Freezing one spin at a time: a lower bound for a 15-site piece of the square lattice in the Hubbard model

The sites, with one orbital each, lie on a square grid:

         1
     2   3   4   5
 6   7   8   9  10  11
12  13          14  15

The 19 nearest-neighbour bonds are 2–3–4–5, 6–7–8–9–10–11, 12–13, 14–15, 1–3, 2–7, 3–8, 4–9, 5–10, 6–12, 7–13, 10–14 and 11–15. The Hamiltonian is H = −t Σ hᵢⱼ + Σ εᵢnᵢ + U Σ nᵢ↑nᵢ↓, where hᵢⱼ = Σσ (c†ᵢσ cⱼσ + h.c.) hops along a bond. Here t = 1 and U = 3, so energies are in units of t. The site energy εᵢ is −2 on site 3, and 0 elsewhere.

We bound E₀, the lowest energy of this finite lattice model with 10 electrons, from below using only 15×15 matrices.

Bounds are rounded outwards (lower ones down, upper ones up), unless marked “about”. Gaps and percentages come from the printed numbers.

The one-electron levels are −3.514, −2.382, −2.125, −1.339, −0.837, −0.397, 0 (three times), 0.335, 0.558, 1.049, 1.664, 2.301 and 2.687, so 10 free electrons close a shell below a gap of 0.440. Minimizing the one-body part and the interaction separately gives about −20.39. From above, the best determinant found, which breaks spin symmetry with |n↑ − n↓| up to 0.46, gives −14.965 and a matrix-product state of bond dimension 200 gives E₀ ≤ −16.182, a correlation energy of 1.217.

Every multiplet has a state with five electrons of each spin. Write H = H↑ + H↓, where H↑ has the up spins' one-body terms and half of the interaction. The down electrons don't move in H↑ (a Falicov–Kimball model), so its minimum is found by freezing them on five sites, raising those by 1.5, and filling the lowest five levels. H↓ has the same minimum. There are 3,003 patterns, in 1,738 symmetry classes, and all were bounded in interval arithmetic in 0.1 s. These are the lowest eight and the highest two. A bond is cut if just one of its ends holds a frozen electron.

frozen on | equivalent patterns | bonds cut | moving electrons there | energy ≥
{1, 2, 5, 6, 11} | 4 | 9 | 0.44 | −9.1373
{1, 2, 6, 11, 12} | 4 | 7 | 0.42 | −9.1088
{1, 2, 4, 6, 11} | 4 | 10 | 0.46 | −9.1042
{1, 2, 6, 11, 13} | 2 | 9 | 0.52 | −9.0907
{1, 2, 6, 11, 15} | 4 | 7 | 0.45 | −9.0850
{1, 2, 6, 11, 14} | 2 | 9 | 0.53 | −9.0747
{1, 2, 6, 9, 11} | 4 | 10 | 0.47 | −9.0523
{1, 2, 6, 10, 11} | 4 | 9 | 0.50 | −9.0466
{3, 5, 7, 9, 12} | 1 | 15 | 1.37 | −7.4842
{3, 4, 7, 9, 10} | 1 | 12 | 1.39 | −7.4653

With {1, 2, 5, 6, 11} frozen, the filled levels are −3.361, −2.105, −1.897, −1.115 and −0.659, and the next is 0.082. Before rounding, the filled levels add up to the table's first energy, so E₀ ≥ 2×(−9.1373) = −18.2746. That closes 50% of the distance from −20.39 to the upper bound and leaves 172% of the correlation energy.

Nothing yet makes the frozen and the moving electrons share one density, as the two spins do at Sᶻ = 0 in any multiplet. Adding Σ wᵢ(nᵢ↑ − nᵢ↓) to H↑ and subtracting it from H↓ leaves H unchanged, and keeps the halves mirror images. A moving electron now pays wᵢ and a frozen one −wᵢ. The table gives mean densities per spin and site for the pattern above, each rounded on its own, and tuned values of w, with w₁ = 0.

equivalent sites | frozen | moving | trial state | w
1 | 1 | 0.05 | 0.32 | 0
2 | 1 | 0.08 | 0.26 | 0.01
3 | 0 | 0.83 | 0.60 | 0.7
4 | 0 | 0.38 | 0.33 | 0.17
5 | 1 | 0.11 | 0.32 | 0.16
6, 13 | 1/2 | 0.23 | 0.28 | 0.05
7 | 0 | 0.50 | 0.37 | 0.28
8 | 0 | 0.44 | 0.35 | 0.1
9 | 0 | 0.45 | 0.35 | 0.24
10 | 0 | 0.38 | 0.32 | 0.21
11, 14 | 1/2 | 0.23 | 0.27 | 0.05
12 | 0 | 0.49 | 0.35 | 0.18
15 | 0 | 0.39 | 0.32 | 0.15

lowest patterns now | bonds cut | filled levels' sum ≥ | Σw over the pattern | energy ≥
{4, 5, 6, 11, 15} | 7 | −7.6964 | 0.58 | −8.2764
{3, 5, 6, 11, 15} | 10 | −7.1648 | 1.11 | −8.2748
{3, 6, 8, 9, 10} | 10 | −6.9739 | 1.3 | −8.2739
{2, 3, 7, 9, 10} | 11 | −6.8325 | 1.44 | −8.2725
{3, 4, 5, 6, 15} | 9 | −7.0417 | 1.23 | −8.2717
{3, 5, 6, 10, 11} | 10 | −7.1013 | 1.17 | −8.2713

So E₀ ≥ 2×(−8.2764) = −16.5528, and the gap shrinks by 82%, to 30% of the correlation energy. For other U and electron numbers N the same steps give:

U | N | a lowest pattern at w = 0 | bonds cut | E₀ ≥ | with tuned w | E₀ ≤ (determinant)
−4 | 10 | {3, 7, 10, 12, 15} | 16 | −33.183 | −32.331 | −30.644
0.5 | 10 | {1, 2, 6, 11, 13} | 9 | −19.908 | −19.497 | −19.424
2 | 10 | {1, 2, 5, 6, 11} | 9 | −18.779 | −17.471 | −16.637
4 | 10 | {1, 2, 5, 6, 11} | 9 | −17.888 | −15.855 | −13.598
8 | 10 | {1, 2, 6, 11, 12} | 7 | −17.020 | −14.470 | −10.976
16 | 10 | {1, 6, 11, 12, 13} | 5 | −16.416 | −13.766 | −10.259
3 | 4 | {6, 12} | 2 | −11.766 | −10.994 | −10.552
3 | 6 | {1, 11, 15} | 3 | −15.496 | −14.311 | −13.598
3 | 8 | {1, 2, 8, 12} | 8 | −17.545 | −16.045 | −14.931
3 | 12 | {1, 4, 6, 11, 13, 14} | 12 | −17.803 | −16.050 | −13.997
3 | 14 | {1, 2, 6, 8, 11, 13, 14} | 14 | −16.545 | −15.057 | −12.753
3 | 16 | {1, 4, 5, 7, 9, 10, 12, 15} | 13 | −13.362 | −12.686 | −10.414